Completing the square for a linear rotor in an axial field

(a) A linear rotor has H = L² + V with V = −2 cos θ, in units of its rotational constant. E₀ is its lowest energy with L_z = 1. Bound E₀ from below by factorizing H, and from above by a trial state.
(b) As in (a), with V = −10 cos θ.

Bounds are rounded outwards (lower ones down, upper ones up). Gaps, and the percentages by which bounds miss, come from the rounded numbers as printed.

(a) Writing ψ = f(θ) sin θ e^(iϕ) turns H into −∇² + V on f, where ∇²f = f″ + 3f′ cot θ, with weight sin³θ, and V gains the constant 2. With c = cos θ ∈ [−1, 1] and the constant 2 included, V = 2 − 2c.

For real W(θ), integrating ‖f′ + Wf‖² by parts gives H = A†A + U, with A = d/dθ + W and U = V + div W − W², where div W = W′ + 3W cot θ. As A†A ≥ 0, E₀ ≥ inf U, and a number lies under U if the difference can be written with no negative term.

With W = a sin θ, U = a²c² + (4a − 2)c + 2 − a², and inf U is largest near a = 0.475. For W = (12/25) sin θ,
  div W = 48c/25 and W² = 144/625 − 144c²/625
  U = 144c²/625 − 2c/25 + 1106/625
  U − 44/25 = 144c²/625 − 2c/25 + 6/625 = (1/6)(c − 6/25)² + 239c²/3750 ≥ 0
so E₀ ≥ 44/25 = 1.76.

With W = (bc + a) sin θ, U = b²c⁴ + 2abc³ + (a² − b² + 5b)c² + (−2ab + 4a − 2)c − a² − b + 2, and inf U is largest near a = 0.490 and b = −0.0402. For W = (49/100 − c/25) sin θ,
  div W = −c²/5 + 49c/25 + 1/25 and W² = −c⁴/625 + 49c³/1250 − 477c²/2000 − 49c/1250 + 2401/10000
  U = c⁴/625 − 49c³/1250 + 77c²/2000 − c/1250 + 17999/10000
  U − 3599/2000 = (1/2500)(c − 1)² + c²(1 − c)(47/1250 − c/625) + c²/2000 ≥ 0
so E₀ ≥ 3599/2000 = 1.7995.

Upper bound. The mean energy of any trial state is at least E₀. Take f = 1 + c/2, so that f′ = −(1/2) sin θ. Averaging over the normalized measure, ⟨cⁿ⁺²⟩/⟨cⁿ⟩ = (n + 1)/(n + 5) and odd moments vanish, so ⟨c²⟩ = 1/5. Then
  norm = ⟨c²/4 + c + 1⟩ = 1/20 + 1 = 21/20
  kinetic = ⟨−c²/4 + 1/4⟩ = −1/20 + 1/4 = 1/5
  potential = ⟨−c³/2 − 3c²/2 + 2⟩ = −3/10 + 2 = 17/10
and E₀ ≤ (1/5 + 17/10)/(21/20) = 38/21 < 1.809524.

A more flexible state does better. Take f = 1 + c/2 + c²/10, so that f′ = (−c/5 − 1/2) sin θ. With ⟨c⁴⟩ = 3/35 as well,
  norm = ⟨c⁴/100 + c³/10 + 9c²/20 + c + 1⟩ = 3/3500 + 9/100 + 1 = 1909/1750
  kinetic = ⟨−c⁴/25 − c³/5 − 21c²/100 + c/5 + 1/4⟩ = −3/875 − 21/500 + 1/4 = 179/875
  potential = ⟨−c⁵/50 − 9c⁴/50 − 7c³/10 − 11c²/10 + 2⟩ = −27/1750 − 11/50 + 2 = 1544/875
and E₀ ≤ (179/875 + 1544/875)/(1909/1750) = 3446/1909 < 1.805134.

So 1.799500 ≤ E₀ ≤ 1.805134, a gap of 0.15% of the height above the bottom of the well (3.81). Numerically (uncertified) E₀ ≈ 1.8051039. On the same scale the lower bounds 1.760000 and 1.799500 miss it by 1.2% and 0.15%, and the upper bounds 1.809524 and 1.805134 by 0.12% and 0.00079%. In the numerical state, and for the last W, ⟨A†A⟩ makes up under 1% of E₀ − 3599/2000 and ⟨U − 3599/2000⟩ the rest.

(b) With c = cos θ ∈ [−1, 1] and the constant 2 included, V = 2 − 10c.

With W = a sin θ, U = a²c² + (4a − 10)c + 2 − a², and inf U is largest near a = 1.69. For W = (5/3) sin θ,
  div W = 20c/3 and W² = 25/9 − 25c²/9
  U = 25c²/9 − 10c/3 − 7/9
  U + 16/9 = 25c²/9 − 10c/3 + 1 = (25/9)(c − 3/5)² ≥ 0
so E₀ ≥ −16/9 > −1.78.

Upper bound. Take f = 1 + 2c, so that f′ = −2 sin θ. Averaging over the normalized measure, ⟨cⁿ⁺²⟩/⟨cⁿ⟩ = (n + 1)/(n + 5) and odd moments vanish, so ⟨c²⟩ = 1/5. Then
  norm = ⟨4c² + 4c + 1⟩ = 4/5 + 1 = 9/5
  kinetic = ⟨−4c² + 4⟩ = −4/5 + 4 = 16/5
  potential = ⟨−40c³ − 32c² − 2c + 2⟩ = −32/5 + 2 = −22/5
and E₀ ≤ (16/5 − 22/5)/(9/5) = −2/3 < −0.66.

A more flexible state does better. Take f = 1 + 5c/2 + 2c², so that f′ = (−4c − 5/2) sin θ. With ⟨c⁴⟩ = 3/35 as well,
  norm = ⟨4c⁴ + 10c³ + 41c²/4 + 5c + 1⟩ = 12/35 + 41/20 + 1 = 95/28
  kinetic = ⟨−16c⁴ − 20c³ + 39c²/4 + 20c + 25/4⟩ = −48/35 + 39/20 + 25/4 = 239/35
  potential = ⟨−40c⁵ − 92c⁴ − 165c³/2 − 59c²/2 + 2⟩ = −276/35 − 59/10 + 2 = −165/14
and E₀ ≤ (239/35 − 165/14)/(95/28) = −694/475 < −1.46.

So −1.78 ≤ E₀ ≤ −1.46, a gap of 3.8% of the height above the bottom of the well (8.48). Numerically (uncertified) E₀ ≈ −1.523. On the same scale the lower bound misses it by 3.0%, and the upper bounds −0.66 and −1.46 by 10% and 0.74%. In the numerical state, ⟨A†A⟩ makes up 10% of E₀ + 16/9 and ⟨U + 16/9⟩ the other 90%.